Bounds on ground-state correlations in the Hubbard model on the Lieb lattice at n = 1/3

Spin-½ electrons move on an infinite two-dimensional lattice with sites A, B and C in each cell. Each cell's bonds, with the far end's cell offset in brackets, are A–B, A–C, B–A(1,0), C–A(0,1). Coordination numbers are 4 for A, and 2 for B and C.

  H = −Σ_bonds t T_ij + Σ_sites U d_i,

with T_ij = Σ_σ (c†_iσ c_jσ + h.c.), n_i = n_i↑ + n_i↓ and d_i = n_i↑ n_i↓. Here t = 1 and U = 12. There are n = 1/3 electrons per site, or 1 per cell, and e is the ground-state energy per site. What can be proved about ⟨d(B00)⟩ and ⟨n(A00)⟩ and about other local means, in any ground state averaged over the translations and point symmetries of H? Sites are named by position, so B10 is site B of cell (1,0).

Bounds and proved ranges are rounded outwards (lower ends down, upper ends up). Percentages and ratios come from the printed numbers.

Averaging also over spin rotations changes none of the means bounded here. The state's expectation values (moments) have the given density, and obey four more kinds of constraint. Minimizing and maximizing a mean over all symmetric moments that do so is a semidefinite program, whose dual certifies the range.

Positivity: ⟨O†O⟩ ≥ 0 for every O on one bond, and for all linear combinations of the following. Operators are taken from windows: those of radius 0 to 3, counted in bonds, around the site B00 hold 1, 3, 9 and 15 sites. The largest supplies c_i; b_i. That of radius 2 supplies S_i; {n_i, n_i²}; c_i c_i; c†_i c_j; c_i c_j; ñ_i c_j; S_i c_j; c†_i c_j c_j; S_i S_j. Here a pair i, j is a bond; ñ_i = n_i − 1; b_iσ = (2n_i,−σ − 1)c_iσ; S is the spin. Adjoints and all spin components are included. These involve 674 moments and give e ≥ −0.7325.

Energy: a ground state lies below every trial state. Uncorrelated sites, filled at random so as to minimize just the on-site terms, have energy 0. A Hartree–Fock state (local spins up to 0.25, a net spin of 0.17 per site) gives e ≤ −0.6387. Separate strips holding 15/16 of the bonds, in matrix-product states of bond dimension 120, give e ≤ −0.6426. So the moments' energy is held below −0.6426.

Stationarity: ⟨[H, O]⟩ = 0 for every number-conserving O. A search among O of low degree gave 24 independent equations with no new moments, raising the bound to −0.7313. Examples follow. We write P_ij = c†_i↑ c†_i↓ c_j↓ c_j↑ + h.c., X_ij = Σ_σ (c†_iσ c_jσ + h.c.) n_i,−σ, Y_ij = Σ_σ (c†_iσ c_jσ + h.c.)(n_i,−σ − n_j,−σ)², S_ij = ½ c†_i σ c_j + h.c. (σ being the Pauli matrices) and R_kij = c†_k↑ c†_k↓ (c_i↓ c_j↑ + c_j↓ c_i↑) + h.c.
O = Σ_σ c†_iσ c_jσ − h.c., with i = B10, j = A10, gives after merging equivalent terms
  −2⟨n(A10)⟩ + 2⟨n(B10)⟩ − 12⟨X(A10,B10)⟩ + 12⟨X(B10,A10)⟩ + 2⟨T(B10,C10)⟩ − ⟨T(A10,A20)⟩ + ⟨T(B00,B10)⟩ = 0.
Without stationarity, the moments found at the lowest and highest ⟨d(B00)⟩ make it −0.20 and 0.87.
O = Σ_σ n_i,−σ c†_iσ c_jσ − h.c., with i = B10, j = A10, gives after merging equivalent terms
  4⟨d(B10)⟩ − ⟨n(A10) n(B10)⟩ + 4⟨S(A10)·S(B10)⟩ + 2⟨P(A10,B10)⟩ − 6⟨X(A10,B10)⟩ + 6⟨X(B10,A10)⟩ + 6⟨Y(A10,B10)⟩ + 2⟨X(B10,C10)⟩ + ⟨X(B00,B10)⟩ − 0.5⟨n(B10) T(A10,A20)⟩ + 2⟨S(B10)·S(A10,A20)⟩ + ⟨R(B10,A10,A20)⟩ = 0.
Without stationarity, the moments found at the lowest and highest ⟨d(B00)⟩ make it −0.18 and 0.80.
O = Σ_σ n_i,−σ c†_iσ c_jσ − h.c., with i = A10, j = B10, gives after merging equivalent terms
  4⟨d(A10)⟩ − ⟨n(A10) n(B10)⟩ + 4⟨S(A10)·S(B10)⟩ + 2⟨P(A10,B10)⟩ + 6⟨X(A10,B10)⟩ − 6⟨X(B10,A10)⟩ + 6⟨Y(A10,B10)⟩ + ⟨X(A10,A20)⟩ − ⟨n(A10) T(B10,C10)⟩ + 4⟨S(A10)·S(B10,C10)⟩ + 2⟨R(A10,B10,C10)⟩ − 0.5⟨n(A10) T(B00,B10)⟩ + 2⟨S(A10)·S(B00,B10)⟩ + ⟨R(A10,B00,B10)⟩ = 0.
Without stationarity, the moments found at the lowest and highest ⟨d(B00)⟩ make it 0.10 and −0.10.

Stability: the state is a ground state of H − μN for some chemical potential μ, so ⟨O†[H − μN, O]⟩ ≥ 0. This is imposed for linear combinations of one-site operators from the window of radius 2. Since μ is unknown, they have to conserve N. For Hermitian O it is the sum rule ⟨[O, [H, O]]⟩ ≥ 0:
  O = d(B00) gives 2⟨X(B00,A00)⟩ ≥ 0;
  O = n(B00) gives 2⟨T(A00,B00)⟩ ≥ 0.

The table has the proved ranges as constraints are added, and then as some are weakened again.
constraints | ⟨d(B00)⟩ | ⟨n(A00)⟩ | seconds
single bonds and energy | 0.0000 to 0.0296 | 0.134 to 0.866 | <0.1
positivity and energy | 0.0000 to 0.0147 | 0.239 to 0.706 | 3
+ stationarity | 0.0000 to 0.0099 | 0.345 to 0.587 | 3
+ stability | 0.0000 to 0.0099 | 0.345 to 0.587 | 3
no energy ceiling | 0.0000 to 0.2020 | 0.000 to 0.842 | 2
no energy ceiling and no stability | 0.0000 to 0.2438 | 0.000 to 0.979 | 3
For ⟨d(B00)⟩, stationarity narrows the range by 33%. With no ceiling it is 20 times as wide, and there stability cuts 17% of the range. For ⟨n(A00)⟩, stationarity narrows the range by 48%. With no ceiling it is 3.5 times as wide, and there stability cuts 14% of the range.

With all constraints, the proved ranges are these, beside uncertified values.
mean | bonds apart | proved range | best trial state | mean field
⟨n(A00)⟩ | 0 | 0.345 to 0.587 | 0.485 | 0.500
⟨n(B00)⟩ | 0 | 0.206 to 0.328 | 0.258 | 0.250
⟨d(B00)⟩ | 0 | 0.0000 to 0.0099 | 0.0009 | 0.0000
⟨d(A00)⟩ | 0 | 0.000 to 0.022 | 0.003 | 0.000
⟨T(A00,B00)⟩ | 1 | 0.481 to 0.568 | 0.496 | 0.479
⟨T(B00,B10)⟩ | 2 | −0.017 to 0.589 | 0.230 | 0.137
⟨T(B00,C00)⟩ | 2 | 0.031 to 0.434 | 0.224 | 0.182
⟨T(A00,A10)⟩ | 2 | −0.065 to 0.471 | 0.163 | 0.00001
⟨S(A00)·S(B00)⟩ | 1 | −0.071 to 0.025 | −0.016 | 0.017
⟨S(B00)·S(B10)⟩ | 2 | −0.142 to 0.133 | −0.006 | 0.014
⟨S(A00)·S(A10)⟩ | 2 | −0.278 to 0.210 | −0.017 | 0.063
⟨S(B00)·S(C00)⟩ | 2 | −0.125 to 0.111 | −0.006 | 0.014
⟨n(A00) n(B00)⟩ | 1 | 0.026 to 0.133 | 0.073 | 0.068
⟨n(B00) n(B10)⟩ | 2 | 0.000 to 0.198 | 0.056 | 0.058
⟨n(A00) n(A10)⟩ | 2 | 0.009 to 0.415 | 0.232 | 0.250
⟨P(A00,B00)⟩ | 1 | −0.012 to 0.016 | 0.002 | 0.000

The sign of the spin correlation is left open for ⟨S(A00)·S(B00)⟩, ⟨S(B00)·S(B10)⟩, ⟨S(A00)·S(A10)⟩ and ⟨S(B00)·S(C00)⟩. The ranges prove, for instance, ⟨n(A00)⟩ > ⟨n(B00)⟩. They exclude the mean-field value of ⟨T(A00,B00)⟩. The energy itself is known to 14% of the 0.6426 gained over the uncorrelated sites: −0.7313 ≤ e ≤ −0.6426.